A donor in a prolate valley and a parabolic well

The masses along x, y and z are 1, 1 and 20. In effective atomic units H = ½p_x² + ½p_y² + 0.025p_z² + 0.225z² − 1/r. Enclose E, the lowest level with L_z = m = 1 and even parity under z → −z, in the 3D continuum.

Bounds are rounded outwards (lower ones down, upper ones up). Gaps and percentages come from the printed numbers.

Without the attraction the spectrum starts at E₀ = 0.075, the zero-point energy of the well.

Lowering every inverse mass to 0.05 and dropping the harmonic term leaves a Coulomb level with n = 2, so E ≥ −1/(2·0.05·2²) ≥ −2.5000. The kinetic energy contains 0.025(p_x² + p_y² + p_z²) and 0.475(p_x² + p_y²). Each can take part of the charge, as a Coulomb problem in 3 and 2 dimensions with n ≥ 2 and 3/2. Shares in the ratio 0.2 : 2.1375 give E ≥ −1/4.675 ≥ −0.2140. From above, the trial function r e^(−λr) with nℓ = 2p has ⟨H⟩ = 0.405λ² − 0.5λ + 0.3375/λ², and λ = 1.2 gives E ≤ 0.2176.

To prove E ≥ ε, show that H − ε has no negative eigenvalue. For a share t of the kinetic energy, write H − ε = [t(p² + λ²)/2 − 1/r] + W. The bracket is diagonal in the Sturmians, which are Coulomb functions with the common exponent λ and ⟨1/r⟩ = 1. Its entries are tλn − 1, with n = radial nodes + ℓ + 1, so only the first few are negative. W is a sum of squares ‖Xψ‖². Projecting each Xψ on a few Sturmians can only lower it, and leaves a finite matrix (Bazley–Fox).

Take t = 0.05, λ = 3.4 and ε = −0.2891, so that W = 0.475(p_x² + p_y²) + 0.225z² + 0.0001. Drop the last term, which is positive. Let c₁ to c₈ be ψ's coefficients on (nℓ) = 2p, 3p, 4p, 4f, 5p, 5f, 6p, 6f. The bracket is nonnegative on all others, and on these it gives
  −0.66c₁² − 0.49c₂² − 0.32c₃² − 0.32c₄² − 0.15c₅² − 0.15c₆² + 0.02c₇² + 0.02c₈².
Projected on n ≤ 4, the term in p_x² + p_y² adds
  2.512(c₁ + (3/7)c₂ − (2√10/35)c₃ + 0.3794c₄ − (3√5/70)c₅ + (6√30/245)c₆)²
  + 2.769(c₂ + (√10/10)c₃ − (√15/210)c₄ − (√5/10)c₅ + (2√30/35)c₆)²
  + 1.938(c₃ − (√6/42)c₄ + (√2/2)c₅ − (2√3/21)c₆)²
  + 0.9229(c₄ + (√2/4)c₆)²
  + 0.8075(c₅)²
  + 0.8075(c₆)².
The term in z² adds
  0.01717(c₁ − (3/2)c₂ + (3√10/10)c₃ + (8√15/15)c₄ − (√5/10)c₅ − (2√30/15)c₆)²
  + 0.03005(c₂ − (3√10/5)c₃ − 1.180c₄ + (3√5/5)c₅ + 2.295c₆ − (2√35/35)c₇ − (8√15/35)c₈)².
The sum has the diagonal 1.87, 2.81, 2.10, 1.09, 1.84, 1.31, 0.0234, 0.0435. Eliminating c₈ down to c₁ gives the pivots 0.044, 0.022, 1.22, 1.67, 0.932, 1.24, 0.982, 0.030. With no negative pivots, E ≥ −0.2891.

Now every square is projected on n ≤ N + 1 and ℓ ≤ max ℓ + 1. The upper bound is Rayleigh–Ritz's on n ≤ N, with its own λ, and both are checked in interval arithmetic.
N | max ℓ | functions | λ | t | lower | upper | gap/binding | seconds, given λ
2 | 1 | 1 | 4.5 | 0.045 | −0.45 | 0.22 | 3.2 | 0.03
3 | 2 | 2 | 3.5 | 0.048 | −0.30 | 0.20 | 2.4 | 0.03
4 | 3 | 4 | 3 | 0.049 | −0.26 | 0.01 | 1.3 | 0.04
6 | 5 | 9 | 3 | 0.046 | −0.203 | −0.065 | 0.66 | 0.04
8 | 7 | 16 | 2.5 | 0.049 | −0.173 | −0.096 | 0.37 | 0.04
11 | 10 | 30 | 3 | 0.038 | −0.154 | −0.113 | 0.20 | 0.04
15 | 14 | 56 | 3 | 0.035 | −0.1397 | −0.1272 | 0.060 | 0.04
21 | 18 | 108 | 4 | 0.022 | −0.1357 | −0.1318 | 0.019 | 0.06
29 | 22 | 198 | 4 | 0.022 | −0.13454 | −0.13335 | 0.0057 | 0.1
41 | 28 | 378 | 5 | 0.014 | −0.134229 | −0.13399 | 0.0011 | 0.3
56 | 36 | 684 | 6 | 0.01 | −0.134179 | −0.134148 | 1.5e-4 | 0.8
λ and t are only roughly tuned in each row, so a row can do worse than an earlier bound. The binding energy obeys 0.209148 ≤ E₀ − E ≤ 0.209179, and relative gaps use its lower end. The earlier lower bounds fall short of the best upper one by 1130% (heaviest mass), 38% (split charge) and 74% (the worked projection).

At N = 29 and ε = −0.13454, W = 0.489(p_x² + p_y²) + 0.014|p_z − 3iz|² + 0.099z² + 0.00054. Without the term in p_x² + p_y², the bound is −4.8; without |p_z − 3iz|², the bound is −0.1356; without z², the bound is −0.151.

Keeping only the lowest angular momenta, at N = 29 and the same λ, with t searched afresh:
max ℓ | its weight in ψ at N = 56 (uncertified) | lower | upper
1 | 0.5121 | −0.33 | 0.19
3 | 0.2430 | −0.230 | 0.01
5 | 0.1214 | −0.163 | −0.066
7 | 0.0607 | −0.152 | −0.097
9 | 0.0305 | −0.1440 | −0.113

The best Ritz function's moments (uncertified), with the first trial's in brackets, are ⟨1/r⟩ ≈ 0.403 (0.600), ⟨x² + y²⟩ ≈ 12.6 (4.17), ⟨z²⟩ ≈ 0.150 (1.04), ⟨p_x² + p_y²⟩ ≈ 0.386 (1.15) and ⟨p_z²⟩ ≈ 1.68 (0.288).

Other levels, bounded the same way:
sector | level | lower | upper | level − E ≥ | ≤
m = 0, even in z | 1 | −1.04229 | −1.04224 | −0.90815 | −0.90806

Varying the coefficient of z²:
coefficient of z² | E₀ | binding at least | at most
0.036 | 0.03 | 0.20126 | 0.20128
0.144 | 0.06 | 0.20730 | 0.20740
0.225 | 0.075 | 0.20914 | 0.20918
0.576 | 0.12 | 0.2114 | 0.2129